The inverse-distance sum at O in PO₂⁻ from energy bounds alone

PO₂⁻ lies in the yz plane, with z pointing from P along the bisector of its two equal bonds. It has P–O = 1.53 Å and ∠OPO = 118°. Ĥ is the Coulomb Hamiltonian of 14 electrons (18 more are frozen) in 10 orbitals: 6a₁² 4b₂² 7a₁² 2b₁² 5b₂² 1a₂² 8a₁² of Hartree–Fock (RHF) in aug-cc-pVDZ, and the 3 virtual combinations closest to the STO-3G space. Its rounded integrals define a finite-basis problem, not the continuum one. Energies are in mEh, with totals counted from E(RHF) = −490.545 Eh. The Fock levels are 6a₁ −496 (63% on O), 4b₂ −362 (84% on O), 7a₁ −340 (70% on O), 2b₁ −315 (67% on O), 5b₂ −238 (99% on O), 1a₂ −227 (100% on O), 8a₁ −161 (52% on O), 3b₁ 395 (68% on P), 9a₁ 708 (62% on P) and 6b₂ 787 (68% on P). Percentages are uncertified weights of orbitals on sets of like atoms and, below, of vectors in excitations i → a of the RHF determinant (only the largest are listed).

ψ is the lowest of 1294 ¹A₁ states (in C₂v), and A is the inverse-distance sum at O, Σ1/r over the active electrons, with r measured from the O nucleus, averaged over the 2 such atoms (in a₀⁻¹). Operators are projected on these states. Enclose ⟨A⟩ in ψ from the concavity of the lowest energy of Ĥ + λA, using a sharp floor under the second level and these trial states, found anew at each λ in fixed orbitals: Ritz vectors in the Hartree–Fock determinant's Krylov spaces. Bounds are rounded outwards. Widths are taken from the printed bounds; other table entries, intermediate steps and diagnostics use unrounded values.

As exceptions, the worked example's bounds on ⟨A⟩, its δ, each λ* and ratios quoted in the text come from the printed numbers. The Ritz bound U is rounded up, and Temple's L down.

Shell by shell, RHF gives 2×0.5145 (6a₁) + 2×0.5899 (4b₂) + 2×0.5186 (7a₁) + 2×0.5101 (2b₁) + 2×0.6121 (5b₂) + 2×0.5850 (1a₂) + 2×0.4287 (8a₁) ≈ 7.518. A's spectrum lies between A₋ = 6.5 and A₊ = 8.64. With ψ as a trial state, the lowest ¹A₁ level of Ĥ + λ(A − 7.52) obeys E₀(λ) ≤ E₀(0) + λ(⟨A⟩ − 7.52). So ⟨A⟩ is enclosed by a Ritz bound U ≥ E₀(0) and Temple's L = E − σ²/(β − E) ≤ E₀(±λ), where E and σ are a trial state's mean energy and spread. β is the second level (at λ = 0, 74% 2b₁ → 3b₁) rounded down, and is proved by an untimed Cholesky factorization after lifting the lowest state. λ is in mEh per a₀⁻¹.

Krylov 6 (6 functions) has U = −72.89. At λ = 100, L = −77.585 − 31.113²/(326 + 77.585) ≈ −79.99, so ⟨A⟩ ≥ 7.52 + (−79.99 + 72.89)/100 ≈ 7.449. At λ = −100, L = −70.851 − 25.058²/(328 + 70.851) ≈ −72.43, so ⟨A⟩ ≤ 7.52 + (−72.89 + 72.43)/100 ≈ 7.516.
λ | E | σ | β | L | ⟨A⟩
−500 | −89.42 | 34.9 | 303 | −92.52 | ≤ 7.560
−200 | −71.46 | 23.7 | 325 | −72.89 | ≤ 7.520
−100 | −70.85 | 25.1 | 328 | −72.43 | ≤ 7.516
−50 | −71.54 | 26.4 | 328 | −73.29 | ≤ 7.528
−20 | −72.28 | 27.2 | 328 | −74.14 | ≤ 7.583
0 | −72.90 | 27.9 | 328 | −74.84 | –
20 | −73.63 | 28.5 | 328 | −75.65 | ≥ 7.382
50 | −74.91 | 29.5 | 327 | −77.08 | ≥ 7.436
100 | −77.59 | 31.1 | 326 | −79.99 | ≥ 7.449
200 | −84.88 | 34.3 | 321 | −87.78 | ≥ 7.445
500 | −121.91 | 43.3 | 293 | −126.44 | ≥ 7.412

Summed over excited states, the uncertified curvature −E₀″(0) is χ = 2×0.111²/402 (74% 2b₁ → 3b₁) + 2×0.137²/838 (37% 1a₂ 8a₁ → 3b₁ 6b₂) + 2×0.151²/866 (29% 1a₂ 8a₁ → 3b₁ 6b₂) + 2×0.109²/878 (22% 2b₁ 8a₁ → 3b₁ 9a₁) + … ≈ 0.000267. If the uncertainty δ = U − L(0) = 1.95 and χ stayed constant, ±λ would give a width of 2δ/λ + χλ, which is least, 0.065, at λ* = √(3.90/0.000267) ≈ 120. Of the actual 0.067, rounding aside, about 43% comes from the errors of L, 40% from curvature and the rest from the error of U. Upper bounds E cannot replace L: doing so at λ = ±5 would claim [7.48563, 7.48695], and miss the true 7.48500.

For each trial space, trying round λ in a range set by λ*, the excitation gap and A's spread, and with the width in units of 0.0329, the distance from RHF's 7.5179 to the uncertified true 7.4850:
trial | dimension | ms each | δ | λ* | best λ tried | lower | upper | width
RHF | 1 | <0.1 | 320 | 1500 | ±500 | 6.5 | 8.5 | 61
Krylov 2 | 2 | 2 | 64 | 690 | ±500 | 7.26 | 7.74 | 15
Krylov 4 | 4 | 3 | 9.1 | 260 | ±200 | 7.39 | 7.56 | 5.2
Krylov 6 | 6 | 5 | 1.9 | 120 | ±100 | 7.449 | 7.516 | 2.0
Krylov 8 | 8 | 6 | 0.45 | 58 | ±50 | 7.468 | 7.500 | 0.97
Krylov 12 | 12 | 9 | 0.0053 | 6.3 | ±5 | 7.4832 | 7.4868 | 0.11
Krylov 16 | 16 | 12 | 0.00010 | 0.87 | ±1 | 7.48476 | 7.48524 | 0.015

From Krylov 6 to Krylov 16, δ shrinks 19000-fold and the width 140-fold. The RHF value, 7.517908, is first excluded by Krylov 6, and Krylov 16 proves that correlation in this space lowers ⟨A⟩ by 0.03266 to 0.03315 a₀⁻¹. Of the uncertified shift, −0.0329, changes of occupation (chiefly 2b₁ −0.024, 1a₂ −0.031, 3b₁ +0.063, 9a₁ +0.031 and 6b₂ +0.023) supply −0.0046. The other −0.0283 is off-diagonal, A_pq times the density matrix, with its largest terms from 2b₁–3b₁ (2×0.170×(−0.0772) ≈ −0.026) and 8a₁–9a₁ (2×0.0695×0.0421 ≈ 0.0059).

Varying ∠OPO, with new orbitals but λ kept near its best value above, Krylov 16 gives:
∠OPO | RHF value | β − U | δ | λ | lower | upper
90° | 7.72 | 382 | 9.9×10⁻⁵ | ±1 | 7.68501 | 7.68551
118° | 7.518 | 401 | 0.00010 | ±1 | 7.48476 | 7.48524
140° | 7.428 | 343 | 0.00055 | ±2 | 7.3941 | 7.3953
160° | 7.38 | 231 | 0.0062 | ±5 | 7.3413 | 7.3453

So ⟨A⟩ falls at each step from 90° to 160°.